Bose–Hubbard model on the simple orthorhombic lattice at fixed chemical potential: moment bootstrap

Each site of the infinite simple orthorhombic lattice holds any number of bosons, n = b†b. A site has 2 a-axis bonds, 2 b-axis bonds and 2 c-axis bonds.
H = −Σ_a-axis (b_i†b_j + h.c.) − 2 Σ_b-axis (b_i†b_j + h.c.) − ½ Σ_c-axis (b_i†b_j + h.c.) + 8 Σ n_i(n_i − 1) − 7 Σ n_i.
Bound e, the lowest energy per site over all particle numbers.

Bounds and proved ranges are rounded outwards (lower ends down, upper ends up). Gaps come from the rounded bounds.

For a first lower bound, dropping (b_i − b_j)†(b_i − b_j) ≥ 0 from every bond leaves 8n(n − 1) − 14n on each site. For n = 0, 1, 2, … this convex function starts 0, −14, −12, 6, so e ≥ −14.

Trial states give the upper bounds −9.53 from a mean-field product with ⟨n⟩ = 1.19 and |⟨b⟩| = 0.95; −9.63 from a product of clusters of 4 sites.

The bootstrap works with the moments of a large periodic lattice's ground state, which stays a ground state when averaged over the space group, complex conjugation and the global phase. Let 1 be a neighbour of site 0 across an a-axis bond, 2 be a neighbour across a b-axis bond and 3 be a neighbour across a c-axis bond, and average over the choices. Then
e = −7⟨n⟩ + 8⟨b†²b²⟩ − 2⟨b₀†b₁⟩ − 4⟨b₀†b₂⟩ − ⟨b₀†b₃⟩.
Minimizing this under constraints that the ground state obeys gives a lower bound. For any operators O, the matrix ⟨O†O′⟩ is positive (positivity), and ⟨[H, O]⟩ = 0 (stationarity). As no O can lower the energy, the matrix G(O, O′) = ½⟨O†[H, O′] + O′†[H, O]⟩ is positive too (stability). For example,
G(b, b) = 7⟨n⟩ − 16⟨b†²b²⟩ + 2⟨b₀†b₁⟩ + 4⟨b₀†b₂⟩ + ⟨b₀†b₃⟩
G(b†, b†) = −7 + 25⟨n⟩ + 16⟨b†²b²⟩ − 2⟨b₀†b₁⟩ − 4⟨b₀†b₂⟩ − ⟨b₀†b₃⟩
G(n, n) = 2⟨b₀†b₁⟩ + 4⟨b₀†b₂⟩ + ⟨b₀†b₃⟩
G(b², b²) = −2⟨b†²b²⟩ − 32⟨b†³b³⟩ + 4⟨b₀†²b₀b₁⟩ + 8⟨b₀†²b₀b₂⟩ + 2⟨b₀†²b₀b₃⟩
G(b†b², b†b²) = −9⟨b†²b²⟩ − 41⟨b†³b³⟩ − 16⟨b†⁴b⁴⟩ + 4⟨b₀†²b₀b₁⟩ + 8⟨b₀†²b₀b₂⟩ + 2⟨b₀†²b₀b₃⟩ + 2⟨b₀†³b₀²b₁⟩ + 4⟨b₀†³b₀²b₂⟩ + ⟨b₀†³b₀²b₃⟩
G(b†², b†²) = 4 + 200⟨n⟩ + 194⟨b†²b²⟩ + 32⟨b†³b³⟩ − 8⟨b₀†b₁⟩ − 16⟨b₀†b₂⟩ − 4⟨b₀†b₃⟩ − 4⟨b₀†²b₀b₁⟩ − 8⟨b₀†²b₀b₂⟩ − 2⟨b₀†²b₀b₃⟩
G(b, b†b²) = −9⟨b†²b²⟩ − 16⟨b†³b³⟩ + 2⟨b₀†²b₀b₁⟩ + 4⟨b₀†²b₀b₂⟩ + ⟨b₀†²b₀b₃⟩

The first rung is positivity for the operators 1, b₀², b₀³, and b, b† and n on site 0 and its 6 neighbours. Later rungs add stationarity and stability, which grow with the moments in use, and these groups of operators with their adjoints (not counting any that the first rung has):
hops (12 operators): b_i†b_j, n_j on bonds at site 0
far (36 operators): b within two steps
cubics (62 operators): b_i, n_i b_i, n_i b_j, b_i†b_j² on the hops' bonds
pairs (25 operators): b_i², b_i b_j there
quartics (37 operators): b_i†²b_i², b_i†²b_i b_j, n_i n_j there
integers: ⟨O†(n₀ − m)(n₀ − m − 1)O′⟩ is positive, for m = 0…3 and O of degree 2 or less
Each dual certificate is checked in interval arithmetic. Its residual is controlled by a priori bounds ⟨b†ᵏbᵏ⟩ ≤ 1.9, 1.7, 1.1, 0.94, … for k = 1, 2, …, which follow from G(bᵏ, bᵏ) ≥ 0.

Each row keeps the earlier constraints. Where there was a choice, the first column shows the gap that each candidate would leave, and the best was taken. Gaps to −9.63 are relative to the size of the best trial state's hopping energy, which is 6.38.
gap if added | added | moments | largest matrix | e ≥ | gap | seconds (other candidates excluded)
– | first rung | 21 | 8 | −15.13 | 86% | 0.06
– | stationarity and stability | 40 | 8 | −15.13 | 86% | 0.03
hops 19%, far 86%, cubics 24%, pairs 86%, quartics 58%, integers 68% | hops | 244 | 20 | −10.84 | 19% | 0.1
far 19%, cubics 13%, pairs 14%, quartics 9.9%, integers 19% | quartics | 563 | 57 | −10.26 | 9.9% | 0.6
far 9.9%, cubics 8.8%, pairs 9.9%, integers 9.4% | cubics | 1618 | 57 | −10.19 | 8.8% | 6
far 6.7%, pairs 8.8%, integers 8.5% | far | 2277 | 57 | −10.06 | 6.7% | 14
pairs 6.7%, integers 6.6% | integers | 2277 | 57 | −10.05 | 6.6% | 18
– | pairs | 2277 | 57 | −10.05 | 6.6% | 18
The last rung has 199 stationarity equations. Its gap is 15% without stability, 13%* without quartics, 11% without hops, 9.2% without cubics, 8.5% without far, 6.7% without integers and still 6.6% without stationarity or without pairs. An asterisk means that the solver stalled short of the optimum, and the entry is the best that was certified with those constraints or some of them.

Some optimal moments of the first and last rungs follow. They are uncertified, and quantities at an optimum use their unrounded values. Extremizing a moment on the last rung, with the energy held below the best trial state's, proves a range for it. A dash marks a first-rung moment that isn't in e, or a range that wasn't calculated.
moment | first rung | last rung | proved range
⟨n⟩ | 1.37 | 1.20 | 1.09 to 1.30
⟨b†²b²⟩ | 0.52 | 0.62 | 0.40 to 0.79
⟨b₀†b₁⟩ | 1.37 | 0.92 | 0.59 to 1.04
⟨b₀†b₂⟩ | 1.375 | 0.955 | –
⟨b₀†b₃⟩ | 1.375 | 0.886 | –
⟨n₀n₁⟩ | – | 1.403 | –
⟨b†³b³⟩ | – | 0.112 | –
At the last optimum, G(b, b†b²)² ≤ G(b, b) G(b†b², b†b²) reads 1.81² ≤ 5.11 × 2.39. The density is strictly between 1 and 2, which excludes a Mott insulator of integer filling. In all, −10.05 ≤ e ≤ −9.63. Fitted to the last rung's moments, the operator A ≈ b₀ + 1.2n₀b₀ − 0.23 Σ_a-axis b_j − 0.53 Σ_b-axis b_j − 0.14 Σ_c-axis b_j + 0.059n₀ Σ_a-axis b_j + 0.11n₀ Σ_b-axis b_j − 0.0094n₀ Σ_c-axis b_j − 0.02 Σ_a-axis n_j b_j − 0.12 Σ_b-axis n_j b_j − 0.19 Σ_c-axis n_j b_j has ⟨A†A⟩ = 0.0019 before rounding, against 1.2 for its first term alone, so its square is a nearly tight constraint.

With stationarity, stability, hops, quartics and cubics added, at other chemical potentials:
coefficient of Σ n | e ≥ | trial state's e | ⟨n⟩
1 | −2.54 | −2.14 | 0.50 to 0.85
−3 | −5.87 | −5.36 | 0.77 to 1.12
−11 | −15.56 | −14.92 | 1.27 to 1.64
−15 | −21.96 | −21.26 | 1.54 to 1.89